Rydberg blockade on a 14-site fragment of the body-centred cubic lattice, at detuning Δ = 0.5

Among 14 atoms, the blockaded pairs are 1–3, 1–5, 2–4, 2–5, 3–6, 4–7, 5–6, 5–7, 5–8, 5–9, 6–10, 7–10, 8–10, 8–11, 9–10, 9–12, 10–13, 10–14, 11–13, 12–14. No such pair may be doubly excited. In units of half the Rabi frequency, H = −Σ σˣᵢ − Δk on the allowed configurations, where k counts excited atoms and Δ = 0.5. Bound the lowest energy E₀.

Bounds, including those on Hψ/ψ, ⟨k⟩ and the cliques' levels, are rounded outwards (lower ones down, upper ones up). Widths come from the printed bounds.

Keeping the blockade only inside the cliques {1,3}, {2,4}, {5,6}, {7}, {8,11}, {9,12}, {10,14}, {13} enlarges the space, which can only lower the energy. Each clique is then a superatom whose drive grows as √size, with lowest level −(0.5 + √(0.25 + 4×2))/2 > −1.687 and −(0.5 + √(0.25 + 4×1))/2 > −1.281, so E₀ ≥ −6×1.687 − 2×1.281 = −12.684.

Off-diagonal elements are ≤ 0, so E₀ ≥ min Hψ/ψ for any ψ > 0 (Barta). The N(k) configurations with k excitations leave at most F(k) atoms free to be excited. Take ψ = 0.91ᵏ. Then Hψ/ψ (last column) is lowest for an excited set that leaves the most free:
k | N | such a set | its free atoms | F | −k/0.91 − 0.5k − 0.91F ≥
0 | 1 | {} | {1…14} | 14 | −12.74
1 | 14 | {1} | {2,4,6…14} | 11 | −11.61
2 | 71 | {1,2} | {6…14} | 9 | −11.39
3 | 174 | {1,2,6} | {7,8,9,11,12,13,14} | 7 | −11.17
4 | 225 | {1,2,6,7} | {8,9,11,12,13,14} | 6 | −11.86
5 | 156 | {1,2,6,7,8} | {9,12,13,14} | 4 | −11.64
6 | 59 | {1,2,6,7,8,13} | {9,12,14} | 3 | −12.33
7 | 12 | {1,2,6,7,8,9,13} | {14} | 1 | −12.11
8 | 1 | {1,2,6,7,8,9,13,14} | {} | 0 | −12.8
So this ψ gives E₀ ≥ −12.80. From above, ψ = 1ᵏ weights the rows by N×1ᵏ ≈ 1, 14, 71, 174, 225, 156, 59, 12, 1. The unrounded weights give ⟨k⟩ ≥ 3.932, so E₀ ≤ −(0.5 + 2/1)⟨k⟩ ≤ −9.83.

Now let ψ be any function of k. Barta gives E₀ ≥ −11.76 if every ratio r(k) = ψ(k+1)/ψ(k) has F(k)r(k) ≤ 11.76 − 0.5k − k/r(k−1). Rounding each down:
  r(0) = 11.76/14 → 0.84
  r(1) = (11.76 − 0.5 − 1/0.84)/11 → 0.9154
  r(2) = (11.76 − 1 − 2/0.9154)/9 → 0.9527
  r(3) = (11.76 − 1.5 − 3/0.9527)/7 → 1.0158
  r(4) = (11.76 − 2 − 4/1.0158)/6 → 0.9703
  r(5) = (11.76 − 2.5 − 5/0.9703)/4 → 1.0267
  r(6) = (11.76 − 3 − 6/1.0267)/3 → 0.972
  r(7) = (11.76 − 3.5 − 7/0.972)/1 → 1.0583
and finally 11.76 − 4 − 8/1.0583 ≈ 0.20 ≥ 0. This is a tridiagonal eigenproblem with squared off-diagonals (k+1)F(k) = 14, 22, 27, 28, 30, 24, 21, 8. Rayleigh's upper bound replaces F(k) by its mean (k+1)N(k+1)/N(k), giving 14, 2²×71/14 ≈ 20.3, 3²×174/71 ≈ 22.1, 4²×225/174 ≈ 20.7, 5²×156/225 ≈ 17.3, 6²×59/156 ≈ 13.6, 7²×12/59 ≈ 9.97, 8²×1/12 ≈ 5.33.

Or each excited atom brings its own factor:
atoms | neighbours | factor | true occupation ≈
1, 2, 13, 14 | 1: {3,5} | 1 | 0.55
3, 4, 11, 12 | 3: {1,6} | 0.67 | 0.04
6, 7, 8, 9 | 6: {3,5,10} | 1 | 0.55
5, 10 | 5: {1,2,6,7,8,9} | 0.67 | 0.001
Of the 713 configurations, none is worse than the first of these three:
  none excited, all free: −8×1 − 6×0.67 ≥ −12.020
  {1,2,6,7,8,9,13,14} excited, none free: −4 − 8/1 ≥ −12.000
  {3,4,5,10,11,12} excited, none free: −3 − 6/0.67 ≥ −11.956
So E₀ ≥ −12.020, against −12.80 with one factor.

Barta's and Rayleigh's bounds, each optimized separately, with parameters counted after symmetry and widths relative to the 6.5648 that driving provably gains below −4:
  ψ(k), from the two tridiagonal eigenvalues (8 parameters): [−11.7576, −9.8908], 28%
  a factor per excited atom (4 parameters): [−12.0001, −10.5511], 22%
  × a function of k (11 parameters): [−11.2152, −10.5535], 10%
  × a factor per free atom (15 parameters): [−10.6354, −10.5647], 1.1%
  × second-neighbour pair factors (22 parameters): [−10.6233, −10.5647], 0.89%
  eigenvector (all 713 configurations): [−10.5649, −10.5648]

Elsewhere ψ(k) gives [−3.05, −2.93] at Δ = −4, [−9.63, −8.19] at Δ = 0, [−20.21, −18.46] at Δ = 2 and [−160.41, −160.26] at Δ = 20. For large Δ the ends approach −8Δ − 8/Δ and −8Δ − 5.33/Δ.